Density-matrix bounds for HMgBeH as the Mg–Be bond stretches, (4e, 8o)

The model geometry is linear, with these bond lengths in Å: Mg–Be 2.50; Be–H1 1.35; Mg–H2 1.72. From there Mg–Be is set to r = 2.1, 2.5, 3, 3.6, 4.3, 5 and 6.3 Å, the pieces moving rigidly. At each point H is the Coulomb Hamiltonian of 4 electrons in the 8 natural orbitals of a ¹A₁ CASSCF/def2-SVP solution, with 7 inner orbitals (5 a₁, 1 b₁, 1 b₂) kept full. This finite model is defined by its integrals in double precision, and its lower bounds say nothing about the continuum.

Orbitals at 2.5 Å (C2v labels; main atomic weights; outer means beyond the valence shells):
1 (a₁): σ(Be–H1); H1 1s 72%, Be 2s 16%
2 (a₁): σ(Mg–Be); Be 2s 43%, Mg 3s 31%
3 (b₁), 4 (b₂): π(Mg–Be); Be 2p 60%, Mg 3p 25%, non-valence 15%
5 (a₁): σ*(Mg–Be, Be–H1); Be 2s 37%, Mg 3s 27%, H1 1s 14%
6 (a₁): σ*(Mg–Be, Be–H1); Be 2p 76%, H1 1s 11%
7 (b₁), 8 (b₂): outer H1 pπ

E(r) is H's lowest singlet eigenvalue, in millihartree (mEh) from −215.270 hartree. The correlation energy will mean its depth below the restricted Hartree–Fock solution of H that is reached from Φ, the closed-shell determinant of these orbitals with most weight in that state. How do the lower bounds hold up along this path, and do MP2 or coupled cluster fall below them?

Energy bounds are rounded outwards (lower ones down, upper ones up), and MP2, CCSD and CCSD(T) energies towards E. The bounds' gaps, and the percentages that follow, come from the printed numbers.

⟨H⟩ is linear in the one- and two-electron density matrices (the moments), so its minimum under conditions that every state obeys is a lower bound, here certified in interval arithmetic. The minimizing moments are called the optimum. With annihilators a, occupations n = a†a and their total N, ⟨B†B⟩ ≥ 0 for any linear combination B of monomials aa (D), a†a† (Q) or a†a (G). For aaa (T1) or a†aa (T2), the three-electron terms cancel in ⟨B†B + BB†⟩ ≥ 0. The moments are spin-invariant, and obey the sum rules ⟨X(N − 4)⟩ = ⟨XS_z⟩ = 0 for X = 1 or a†a.

Full CI gives the trial state Ψ (¹A₁), which is numerically exact, so the gaps below are the lower bounds' own slack.
r | natural occupations | weight of Φ | correlation energy | E ≤
2.1 Å | 1.97 1.91 0.04 0.04 0.02 0.01 0.00 0.00 | 0.94 | 48.0 | −21.192
2.5 Å | 1.97 1.92 0.03 0.03 0.02 0.01 0.00 0.00 | 0.95 | 45.2 | −45.055
3 Å | 1.97 1.91 0.04 0.03 0.03 0.02 0.00 0.00 | 0.94 | 45.3 | −32.121
3.6 Å | 1.97 1.85 0.11 0.02 0.02 0.02 0.00 0.00 | 0.91 | 50.7 | −3.710
4.3 Å | 1.96 1.66 0.33 0.02 0.01 0.01 0.00 0.00 | 0.82 | 67.9 | 19.918
5 Å | 1.96 1.41 0.58 0.02 0.01 0.01 0.00 0.00 | 0.69 | 92.9 | 29.868
6.3 Å | 1.96 1.12 0.87 0.02 0.01 0.01 0.00 0.00 | 0.55 | 133 | 33.622

Lower bounds, with each gap as a share of the correlation energy:
r | DQ | DQG | DQG+T1 | DQG+T1+T2
2.1 Å | −53.2 (67%) | −22.541 (2.8%) | −22.254 (2.2%) | −21.212 (0.042%)
2.5 Å | −74.5 (65%) | −46.314 (2.8%) | −46.082 (2.3%) | −45.073 (0.040%)
3 Å | −59.2 (60%) | −33.435 (2.9%) | −33.230 (2.4%) | −32.142 (0.046%)
3.6 Å | −30.0 (52%) | −5.293 (3.1%) | −5.064 (2.7%) | −3.742 (0.063%)
4.3 Å | −5.3 (37%) | 17.71 (3.3%) | 18.427 (2.2%) | 19.884 (0.050%)
5 Å | 6.8 (25%) | 27.929 (2.1%) | 28.596 (1.4%) | 29.851 (0.018%)
6.3 Å | 12.0 (16%) | 31.978 (1.2%) | 32.550 (0.81%) | 33.615 (0.0053%)
mean seconds | 0.1 | 0.2 | 0.4 | 2.5

Next is the DQG optimum, uncertified. An eigenvalue is the least value of a condition's mean square over B with coefficients of norm 1 (– if above −10⁻⁵).
r | DQG gap | largest difference from Ψ's occupations | T1 eigenvalue | T2 eigenvalue | gap closed by T1
2.1 Å | 1.349 | 0.0038 | −0.0045 | −0.0094 | 21%
2.5 Å | 1.259 | 0.0031 | −0.0034 | −0.0082 | 18%
3 Å | 1.314 | 0.0032 | −0.0028 | −0.0079 | 16%
3.6 Å | 1.583 | 0.0047 | −0.0033 | −0.0079 | 14%
4.3 Å | 2.208 | 0.0067 | −0.0041 | −0.011 | 32%
5 Å | 1.939 | 0.0092 | −0.0027 | −0.0099 | 34%
6.3 Å | 1.644 | 0.0091 | −0.0023 | −0.0093 | 35%

At 2.5 Å, Ψ has the leading weights |22000000⟩ 0.945, |20200000⟩ 0.016, |20020000⟩ 0.016 (digits are occupations of that point's natural orbitals, in order). The DQG optimum violates T2, for example on orbitals 1 [σ(Be–H1)], 2 [σ(Mg–Be)] and 5, 6 [σ*(Mg–Be, Be–H1)]. Take B₁ = a†₂↓a₅↑a₁↑, B₂ = a†₂↓a₆↑a₁↑ and B₃ = a†₂↓a₂↑a₁↑ (braces are anticommutators).
rounded mean of | Ψ | DQG
{B₁†, B₁} = n₁↑(1−n₂↓)n₅↑ + (1−n₁↑)n₂↓(1−n₅↑) = n₂↓ − n₁↑n₂↓ + n₁↑n₅↑ − n₂↓n₅↑ | 0.0140 | 0.0072
{B₂†, B₂} = n₁↑(1−n₂↓)n₆↑ + (1−n₁↑)n₂↓(1−n₆↑) | 0.0112 | 0.0053
{B₃†, B₃} = n₁↑n₂↑(1−n₂↓) + (1−n₁↑)(1−n₂↑)n₂↓ | 0.0004 | 0.0008
{B₁†, B₂} = [n₁↑(1−n₂↓) − (1−n₁↑)n₂↓]a†₅↑a₆↑ = (n₁↑ − n₂↓)a†₅↑a₆↑ | 0.0080 | 0.0053
{B₁†, B₃} = [n₁↑(1−n₂↓) − (1−n₁↑)n₂↓]a†₅↑a₂↑ = (n₁↑ − n₂↓)a†₅↑a₂↑ | 0.0000 | −0.0013
{B₂†, B₃} = [n₁↑(1−n₂↓) − (1−n₁↑)n₂↓]a†₆↑a₂↑ = (n₁↑ − n₂↓)a†₆↑a₂↑ | 0.0000 | 0.0014
For B = B₁ − B₂ + B₃, the last column gives ⟨B†B + BB†⟩ = 0.0072 + 0.0053 + 0.0008 − 2×0.0053 − 2×0.0013 − 2×0.0014 = −0.0027, against 0.0096 in Ψ. Alone, this 3×3 block gives E ≥ −46.289, closing 2.0% of the gap.

At 4.3 Å, where the DQG gap is largest in mEh, Ψ has the leading weights |22000000⟩ 0.817, |20200000⟩ 0.159, |02020000⟩ 0.0051. The DQG optimum violates T2, for example on orbitals 1 [σ(Be–H1)], 2 [σ(Mg–Be)] and 4 [σ*(Be–H1)]. Take B₁ = a†₁↓a₄↓a₁↑ and B₂ = a†₂↓a₄↓a₁↑.
rounded mean of | Ψ | DQG
{B₁†, B₁} = n₁↑(1−n₁↓)n₄↓ + (1−n₁↑)n₁↓(1−n₄↓) = n₁↓ − n₁↑n₁↓ + n₁↑n₄↓ − n₁↓n₄↓ | 0.0047 | 0.0025
{B₂†, B₂} = n₁↑(1−n₂↓)n₄↓ + (1−n₁↑)n₂↓(1−n₄↓) | 0.0063 | 0.0011
{B₁†, B₂} = −[n₁↑n₄↓ − (1−n₁↑)(1−n₄↓)]a†₂↓a₁↓ = (1 − n₁↑ − n₄↓)a†₂↓a₁↓ | −0.0022 | −0.0033
In the last column the cross term's size exceeds the Cauchy–Schwarz limit √(0.0025×0.0011) = 0.0017. For B = B₁ + B₂, ⟨B†B + BB†⟩ = 0.0025 + 0.0011 − 2×0.0033 = −0.0030, against 0.0066 in Ψ. Alone, this 2×2 block gives E ≥ 17.76, closing 2.3% of the gap.

That optimum also violates T1, for example on orbitals 2 [σ(Mg–Be)], 3 [σ*(Mg–Be)] and 5 [Be 2pπ]. Take B₁ = a₅↑a₃↓a₃↑, B₂ = a₅↑a₂↓a₂↑, B₃ = a₅↑a₃↑a₂↓ and B₄ = a₅↑a₃↓a₂↑.
rounded mean of | Ψ | DQG
{B₁†, B₁} = n₃↑n₃↓n₅↑ + (1−n₃↑)(1−n₃↓)(1−n₅↑) = 1 − n₃↑ − n₃↓ − n₅↑ + n₃↑n₃↓ + n₃↑n₅↑ + n₃↓n₅↑ | 0.82933 | 0.83282
{B₂†, B₂} = n₂↑n₂↓n₅↑ + (1−n₂↑)(1−n₂↓)(1−n₅↑) | 0.16384 | 0.15912
{B₃†, B₃} = n₂↓n₃↑n₅↑ + (1−n₂↓)(1−n₃↑)(1−n₅↑) | 0.00328 | 0.00667
{B₄†, B₄} = n₂↑n₃↓n₅↑ + (1−n₂↑)(1−n₃↓)(1−n₅↑) | 0.00332 | 0.00522
{B₁†, B₂} = [n₅↑ + (1−n₅↑)]a†₃↑a†₃↓a₂↓a₂↑ = a†₃↑a†₃↓a₂↓a₂↑ | −0.36439 | −0.36135
{B₁†, B₃} = −[n₃↑n₅↑ − (1−n₃↑)(1−n₅↑)]a†₃↓a₂↓ = (1 − n₃↑ − n₅↑)a†₃↓a₂↓ | 0.00167 | 0.00272
{B₁†, B₄} = [n₃↓n₅↑ − (1−n₃↓)(1−n₅↑)]a†₃↑a₂↑ = −(1 − n₃↓ − n₅↑)a†₃↑a₂↑ | −0.00170 | −0.00134
{B₂†, B₃} = −[n₂↓n₅↑ − (1−n₂↓)(1−n₅↑)]a†₂↑a₃↑ = (1 − n₂↓ − n₅↑)a†₂↑a₃↑ | −0.00226 | −0.00469
{B₂†, B₄} = [n₂↑n₅↑ − (1−n₂↑)(1−n₅↑)]a†₂↓a₃↓ = −(1 − n₂↑ − n₅↑)a†₂↓a₃↓ | 0.00228 | 0.00331
{B₃†, B₄} = [n₅↑ + (1−n₅↑)]a†₂↓a†₃↑a₃↓a₂↑ = a†₂↓a†₃↑a₃↓a₂↑ | 0.00015 | 0.00009
For B = 3B₁ + 7B₂ + 3B₃ − 3B₄, the last column gives ⟨B†B + BB†⟩ = 9×0.83282 + 49×0.15912 + 9×0.00667 + 9×0.00522 − 42×0.36135 + 18×0.00272 + 18×0.00134 − 42×0.00469 − 42×0.00331 − 18×0.00009 = −0.04197, against 0.11443 in Ψ. Alone, this 4×4 block gains next to nothing.

At 6.3 Å, Ψ has the leading weights |22000000⟩ 0.547, |20200000⟩ 0.427, |02020000⟩ 0.0034. The DQG optimum violates T2, for example on orbitals 2 [σ(Mg–Be)], 3 [σ*(Mg–Be)] and 5 [Be 2pπ]. Take B₁ = a†₅↓a₅↑a₃↑ and B₂ = a†₅↓a₅↑a₂↑.
rounded mean of | Ψ | DQG
{B₁†, B₁} = n₃↑n₅↑(1−n₅↓) + (1−n₃↑)(1−n₅↑)n₅↓ = n₅↓ + n₃↑n₅↑ − n₃↑n₅↓ − n₅↑n₅↓ | 0.0004 | 0.0005
{B₂†, B₂} = n₂↑n₅↑(1−n₅↓) + (1−n₂↑)(1−n₅↑)n₅↓ | 0.0004 | 0.0000
{B₁†, B₂} = [n₅↑(1−n₅↓) − (1−n₅↑)n₅↓]a†₃↑a₂↑ = (n₅↑ − n₅↓)a†₃↑a₂↑ | 0.0000 | −0.0012
In the last column B₂ has a mean square of about zero, which by Cauchy–Schwarz leaves no room for such a cross term. For B = B₁ + B₂, ⟨B†B + BB†⟩ = 0.0005 + 0.0000 − 2×0.0012 = −0.0019, against 0.0008 in Ψ. Alone, this 2×2 block, the better of two tried, gives E ≥ 31.989, closing 0.7% of the gap.

MP2, CCSD (iterated from the CISD amplitudes) and CCSD(T) are floating-point values for the same H, on the restricted Hartree–Fock solution that Φ relaxes to.
r | HOMO–LUMO gap (hartree) | MP2 | CCSD | CCSD(T)
2.1 Å | 0.43 | −3.8 | −21.113 | −21.158
2.5 Å | 0.41 | −29.2 | −44.980 | −45.022
3 Å | 0.37 | −15.9 | −32.013 | −32.075
3.6 Å | 0.34 | 16.1 | −3.47 | −3.611
4.3 Å | 0.25 | 51.0 | 21.63 | 20.63
5 Å | 0.19 | 75.0 | 32.5 | 30.64
6.3 Å | 0.12 | 88.2 | 37.2 | 33.728
All the values shown lie above the upper bounds, and so above E.

One point's lower bound and another's upper bound enclose E(6.3 Å) − E(2.5 Å), which the trial energies put at 78.677.
conditions | at least | at most | width over that
DQG | 31.978 − (−45.055) = 77.033 | 33.622 − (−46.314) = 79.936 | 3.7%
DQG+T1 | 32.550 − (−45.055) = 77.605 | 33.622 − (−46.082) = 79.704 | 2.7%
DQG+T1+T2 | 33.615 − (−45.055) = 78.67 | 33.622 − (−45.073) = 78.695 | 0.032%
DQG proves that 2.5 Å is the lowest of these points in this orbital space, whereas DQ cannot rule out 2.1 Å or 3 Å.